NO¹⁴⁺ at a bond length of 0.3: a lower bound from the local energy, built term by term

An electron moves around two fixed nuclei on the z axis: A, of charge 8, at z = −0.15, and B, of charge 7, at z = 0.15. Its distances are a from A and b from B. E is the ground-state energy. In atomic units, without the constant Coulomb energy between A and B,
  H = −∇²/2 + V, with V = −8/a − 7/b.
A large variational calculation gives E ≈ −59.1574 (computed), and the continuum starts at 0. The task is to prove a lower bound without a basis set.

The configurations are |a − b| ≤ 0.3 ≤ a + b. Let c = (a² + b² − 0.09)/(2ab), the cosine of the angle between the directions to A and B. The lowest state is unique and has no nodes, so it is a function of a and b. With Δ = ∇²,
  |∇a|² = 1, |∇b|² = 1, ∇a·∇b = c, Δa = 2/a, Δb = 2/b.

The local energy of φ = exp(−S) is
  W = Hφ/φ = V + ΔS/2 − |∇S|²/2.
For any state ψ of this form, integration by parts gives ⟨ψ|H − W|ψ⟩ = ∫|∇ψ − ψ∇φ/φ|²/2 ≥ 0, so E ≥ inf W (Barta's inequality). Here S must be finite inside the region. It may have cusps, but no kink across a surface, which would add a delta function to W. W is concave in the coefficients of S, so optimizing them is a convex problem with one constraint for each configuration, and only a few constraints are active. Adding a multiple of f to S changes W at the rate Δf/2 − ∇S·∇f. It can raise the best bound by at most its coefficient times the sum of these rates, weighted by the active constraints' Lagrange multipliers. Limits are for ε → 0⁺. Where W diverges, the constraint is that its leading coefficient is not negative, and the rates are those of that coefficient. The rates use the printed coefficients. Multipliers and optimized values are only computed. The multipliers add up to 1, apart from those where W diverges, and negligible ones are left out. “Proved” means that W ≥ the bound, with its denominators cleared, was verified rigorously for all configurations by Bernstein subdivision. Proved bounds are rounded down, and the gaps and their percentages come from the bounds and E as printed.

Start with S = αa + βb, for which
  W = (α − 8)/a + (β − 7)/b − α²/2 − β²/2 − αβc.
With β = 7 and α = 8, E ≥ −113 is proved, which leaves a gap of 54 to the computed E.
At the optimum, the active constraints are:
  (1) a = 0.2, b = 0.5 (on the axis, on the side of A): W = −α²/2 − αβ − β²/2 + 5α + 2β − 54, multiplier 1
  (2) a = 0.3 + ε, b = ε (at B): εW → β − 7, multiplier 13
  (3) a = ε, b = 0.3 + ε (at A): εW → α − 8, multiplier 10
Constraint (1) lies on a = b − 0.3, where
  W = (β − 7)/b − (α + β)²/2 + 10(α − 8)/(10b − 3).

Each new term comes from a scan of simple ones, with constants sized from the variational wave function. Every candidate in turn is added, with all the coefficients roughly optimized, and one is picked by how much of the gap it closes, with a penalty for a long Δf. The other candidates shown are sampled afterwards, favouring those that gain, but leaving out any that beat it or nearly tie. Pairs of the candidates shown are tried too, though some may be skipped. A pair is kept only if it looks clearly better than those tried that include the term picked and have no tiny coefficient. The search also tries dropping a term that it added earlier, or changing any constant in it. These tries are reported only when they are adopted.

Round 1. About 30 candidates are tried for a term γf, including these:
  f = ln(0.05 + a² + b²), Δf = 64(6 + 25a² + 25b²)/(1 + 20a² + 20b²)².
  f = ln(0.1 + (a − b)²), Δf = 4(a − b)/(a(0.1 + (a − b)²)) − 4(a − b)/(b(0.1 + (a − b)²)) + 4(1 − c)/(0.1 + (a − b)²) + 8(a − b)²(c − 1)/(0.1 + (a − b)²)².
  f = ln(0.1 + a² + b²), Δf = 4(39 + 100a² + 100b²)/(1 + 10a² + 10b²)².
  f = ln(1.3 − a + b), Δf = −2/(a(1.3 − a + b)) + 2/(b(1.3 − a + b)) + 2(c − 1)/(1.3 − a + b)².
One more from the sample is left out, because its weighted sum of rates is unreliable.
With all the coefficients optimized again:
  f | rates at (1), (2), (3) | weighted sum | best γ | bound
  ln(0.05 + a² + b²) | −53, 0, 0 | −53 | no gain (meaning under about 1% of what is left to gain)
  ln(0.1 + (a − b)²) | −9.5, −3.2, −3.2 | −83 | −0.78 | −65
  ln(0.1 + a² + b²) | −45, 0, 0 | −45 | no gain
  ln(1.3 − a + b) | −1.9, 1, −0.63 | 4.8 | 17 | −62
Keep ln(1.3 − a + b), so that S = αa + βb + γ ln(1.3 − a + b).
With γ = 17, β = −8.8 and α = 18.8, E ≥ −62.2 is proved, which leaves a gap of 3.0.
At the optimum, the active constraints are:
  (1) a = 0.299, b = 0.117 (on the side of B): multiplier 0.78
  (2) a = 0.071, b = 0.344 (on the side of A): multiplier 0.22

Round 2. About 30 candidates are tried for a term δf, including these:
  f = ln(0.1 + (a − b)²).
  f = b/(0.5 + a), Δf = 2/(b(0.5 + a)) − 2b/(a(0.5 + a)²) − 2c/(0.5 + a)² + 2b/(0.5 + a)³.
  f = ln(0.4 − a + b), Δf = −2/(a(0.4 − a + b)) + 2/(b(0.4 − a + b)) + 2(c − 1)/(0.4 − a + b)².
  f = 1/(a² + b²), Δf = −12/(a² + b²)² + 8a²/(a² + b²)³ + 8b²/(a² + b²)³ + 16abc/(a² + b²)³.
  f = a²/(0.5 + a), Δf = 6/(0.5 + a) − 6a/(0.5 + a)² + 2a²/(0.5 + a)³.
  f = ln(0.5 + a² + b²), Δf = 4(159 + 100a² + 100b²)/(25(1 + 2a² + 2b²)²).
  f = ln(0.2 + ab), Δf = 2a/(b(0.2 + ab)) + 2b/(a(0.2 + ab)) + 2c/(0.2 + ab) − a²/(0.2 + ab)² − b²/(0.2 + ab)² − 2abc/(0.2 + ab)².
With all the coefficients optimized again:
  f | rates at (1), (2) | weighted sum | best δ | bound
  ln(0.1 + (a − b)²) | −1.8, −29 | −7.8 | −0.22 | −60.65
  b/(0.5 + a) | 2.0, −13 | −1.3 | −0.64 | −61.44
  ln(0.4 − a + b) | −3.7, −14 | −6.0 | −0.20 | −60.98
  1/(a² + b²) | 290, 360 | 310 | 0.0027 | −61.34
  a²/(0.5 + a) | −0.39, 2.4 | 0.22 | 0.24 | −62.00
  ln(0.5 + a² + b²) | 1.8, −1.6 | 1.1 | 0.58 | −61.45
  ln(0.2 + ab) | 0.89, 7.3 | 2.3 | 0.49 | −61.10
Keep ln(0.1 + (a − b)²), so that S = αa + βb + γ ln(1.3 − a + b) + δ ln(0.1 + (a − b)²).
With δ = −0.22, γ = 12, β = −5.1 and α = 15, E ≥ −60.73 is proved, which leaves a gap of 1.6.
At the optimum, the active constraints are:
  (1) a = 0.206, b = 0.212 (on the side of A): multiplier 0.43
  (2) a = 0.309, b = 0.111 (on the side of B): multiplier 0.41
  (3) a = 0.06, b = 0.36 (on the axis, on the side of A): multiplier 0.16

Round 3. About 30 candidates are tried for a term ηf, including these:
  f = a/(1 + b), Δf = 2/(a(1 + b)) − 2a/(b(1 + b)²) − 2c/(1 + b)² + 2a/(1 + b)³.
  f = a²/(0.5 + a).
  f = ln(0.1 + b²), Δf = 6/(0.1 + b²) − 4b²/(0.1 + b²)².
  f = ln(a² + b²), Δf = 12/(a² + b²) − 4a²/(a² + b²)² − 4b²/(a² + b²)² − 8abc/(a² + b²)².
  f = ln(0.4 − a + b).
  f = ln(0.2 + ab).
With all the coefficients optimized again:
  f | rates at (1), (2), (3) | weighted sum | best η | bound
  a/(1 + b) | −0.69, −2.1, 4.7 | −0.41 | −1.6 | −60.09
  a²/(0.5 + a) | 0.28, −0.71, 2.8 | 0.28 | 0.26 | −60.60
  ln(0.1 + b²) | 5.0, 10, −23 | 2.6 | 0.12 | −60.43
  ln(a² + b²) | 0.65, −11, −37 | −10 | −0.033 | −60.43
  ln(0.4 − a + b) | −2.1, −0.31, −20 | −4.2 | −0.10 | −60.27
  ln(0.2 + ab) | −0.88, 1.3, 12 | 2.1 | 0.47 | −59.82
Keep ln(0.2 + ab), so that S = αa + βb + γ ln(1.3 − a + b) + δ ln(0.1 + (a − b)²) + η ln(0.2 + ab).
With η = 0.47, δ = −0.2, γ = 10.4, β = −4.3 and α = 13.25, E ≥ −59.84 is proved, which leaves a gap of 0.68.
At the optimum, the active constraints are:
  (1) a = 0.132, b = 0.432 (on the axis, on the side of A): multiplier 0.42
  (2) a = 0.282, b = 0.084 (on the side of B): multiplier 0.29
  (3) a = 0.156, b = 0.178 (on the side of A): multiplier 0.29

Round 4. About 25 candidates are tried for a term ζf, including these:
  f = (a − b)⁵, Δf = 10(a − b)⁴/a − 10(a − b)⁴/b + 40(1 − c)(a − b)³.
  f = ln(a² + b²).
  f = b/(0.2 + a), Δf = 2/(b(0.2 + a)) − 2b/(a(0.2 + a)²) − 2c/(0.2 + a)² + 2b/(0.2 + a)³.
  f = ln(0.4 − a + b).
With all the coefficients optimized again:
  f | rates at (1), (2), (3) | weighted sum | best ζ | bound
  (a − b)⁵ | 0.21, 0.13, −0.00035 | 0.13 | 2.9 | −59.61
  ln(a² + b²) | −41, 16, 72 | 8.3 | 0.021 | −59.73
  b/(0.2 + a) | −11, 13, 20 | 5.0 | 0.022 | −59.72
  ln(0.4 − a + b) | −7.5, −0.18, −3.1 | −4.1 | −0.070 | −59.54
Keep ln(0.4 − a + b), so that S = αa + βb + γ ln(1.3 − a + b) + δ ln(0.1 + (a − b)²) + η ln(0.2 + ab) + ζ ln(0.4 − a + b).
With ζ = −0.07, η = 0.5, δ = −0.16, γ = 11.9, β = −5.33 and α = 14.21, E ≥ −59.56 is proved, which leaves a gap of 0.40.
At the optimum, the active constraints are:
  (1) a = 0.143, b = 0.426 (on the side of A): multiplier 0.27
  (2) a = 0.143, b = 0.193 (on the side of A): multiplier 0.25
  (3) a = 0.086, b = 0.302 (on the side of A): multiplier 0.21
  (4) a = 0.293, b = 0.091 (on the side of B): multiplier 0.19
  (5) a = 0.45, b = 0.15 (on the axis, on the side of B): multiplier 0.08

Round 5. Try other constants in the term ln(0.2 + ab), written as ln(k + ab):
  k = 0.03: −60.17
  k = 0.1: −59.94
  k = 0.5: −59.46
  k = 1: −59.59
Keep k = 0.5, so that S = αa + βb + γ ln(1.3 − a + b) + δ ln(0.1 + (a − b)²) + η ln(0.5 + ab) + ζ ln(0.4 − a + b).
With ζ = −0.08, η = 0.84, δ = −0.163, γ = 12.4, β = −5.567 and α = 14.704, E ≥ −59.47 is proved, which leaves a gap of 0.31.
At the optimum, the active constraints are:
  (1) a = 0.17, b = 0.21 (on the side of A): multiplier 0.334
  (2) a = 0.077, b = 0.32 (on the side of A): multiplier 0.32
  (3) a = 0.3, b = 0.09 (on the side of B): multiplier 0.18
  (4) a = 0.62, b = 0.32 (on the axis, on the side of B): multiplier 0.16
  (5) a = 0.35, b = 0.05 (on the axis, on the side of B): multiplier 0.006

Round 6. About 25 candidates are tried for a term κf, including these:
  f = ln(0.01 + (a − b)²), Δf = 4(a − b)/(a(0.01 + (a − b)²)) − 4(a − b)/(b(0.01 + (a − b)²)) + 4(1 − c)/(0.01 + (a − b)²) + 8(a − b)²(c − 1)/(0.01 + (a − b)²)².
  f = ln(0.5 + a² + b²).
  f = (a − b)⁶, Δf = 12(a − b)⁵/a − 12(a − b)⁵/b + 60(1 − c)(a − b)⁴.
  f = a²/(0.1 + a), Δf = 6/(0.1 + a) − 6a/(0.1 + a)² + 2a²/(0.1 + a)³.
  f = ln(0.03 + (a − b)²), Δf = 4(a − b)/(a(0.03 + (a − b)²)) − 4(a − b)/(b(0.03 + (a − b)²)) + 4(1 − c)/(0.03 + (a − b)²) + 8(a − b)²(c − 1)/(0.03 + (a − b)²)².
With all the coefficients optimized again:
  f | rates at (1), (2), (3), (4), (5) | weighted sum | best κ | bound
  ln(0.01 + (a − b)²) | 170, −57, −61, −9.1, −100 | 26 | 0.00074 | −59.448
  ln(0.5 + a² + b²) | 5.4, 1.9, 3.0, −15, −3.7 | 0.53 | 0.24 | −59.362
  (a − b)⁶ | 0.000096, 0.034, 0.037, −0.022, −0.25 | 0.013 | 3.1 | −59.427
  a²/(0.1 + a) | 1.1, 4.8, −0.81, −8.5, −6.5 | 0.36 | 0.10 | −59.431
  ln(0.03 + (a − b)²) | 75, −38, −34, −7.6, −86 | 5.0 | 0.0071 | −59.437
Keep ln(0.5 + a² + b²), so that S = αa + βb + γ ln(1.3 − a + b) + δ ln(0.1 + (a − b)²) + η ln(0.5 + ab) + ζ ln(0.4 − a + b) + κ ln(0.5 + a² + b²).
With κ = 0.23, ζ = −0.095, η = 0.6, δ = −0.162, γ = 13.68, β = −6.58 and α = 15.589, E ≥ −59.37 is proved, which leaves a gap of 0.21.

So far, S = 15.589a − 6.58b + 13.68 ln(1.3 − a + b) − 0.162 ln(0.1 + (a − b)²) + 0.6 ln(0.5 + ab) − 0.095 ln(0.4 − a + b) + 0.23 ln(0.5 + a² + b²)
gives E ≥ −59.37. The gap is 0.39% of the first one, and 0.36% of the binding energy. Optimized, all the terms give −59.36, and leaving out one that was added earlier would give:
  without ln(1.3 − a + b): −61.09
  without ln(0.1 + (a − b)²): −60.09
  without ln(0.5 + ab): −59.52
  without ln(0.4 − a + b): −59.70

The search went further. Those steps are left out, as each gained little or was not proved, but they did lead to a better bound. The best one proved is E ≥ −59.339, which leaves a gap of 0.18, and comes from
  S = 15.8a − 6.922b + 14.06 ln(1.3 − a + b) − 0.162 ln(0.1 + (a − b)²) + 0.2 ln(0.5 + ab) − 0.1 ln(0.4 − a + b) + 0.33 ln(0.5 + a² + b²) + 0.17 ln(0.2 + ab).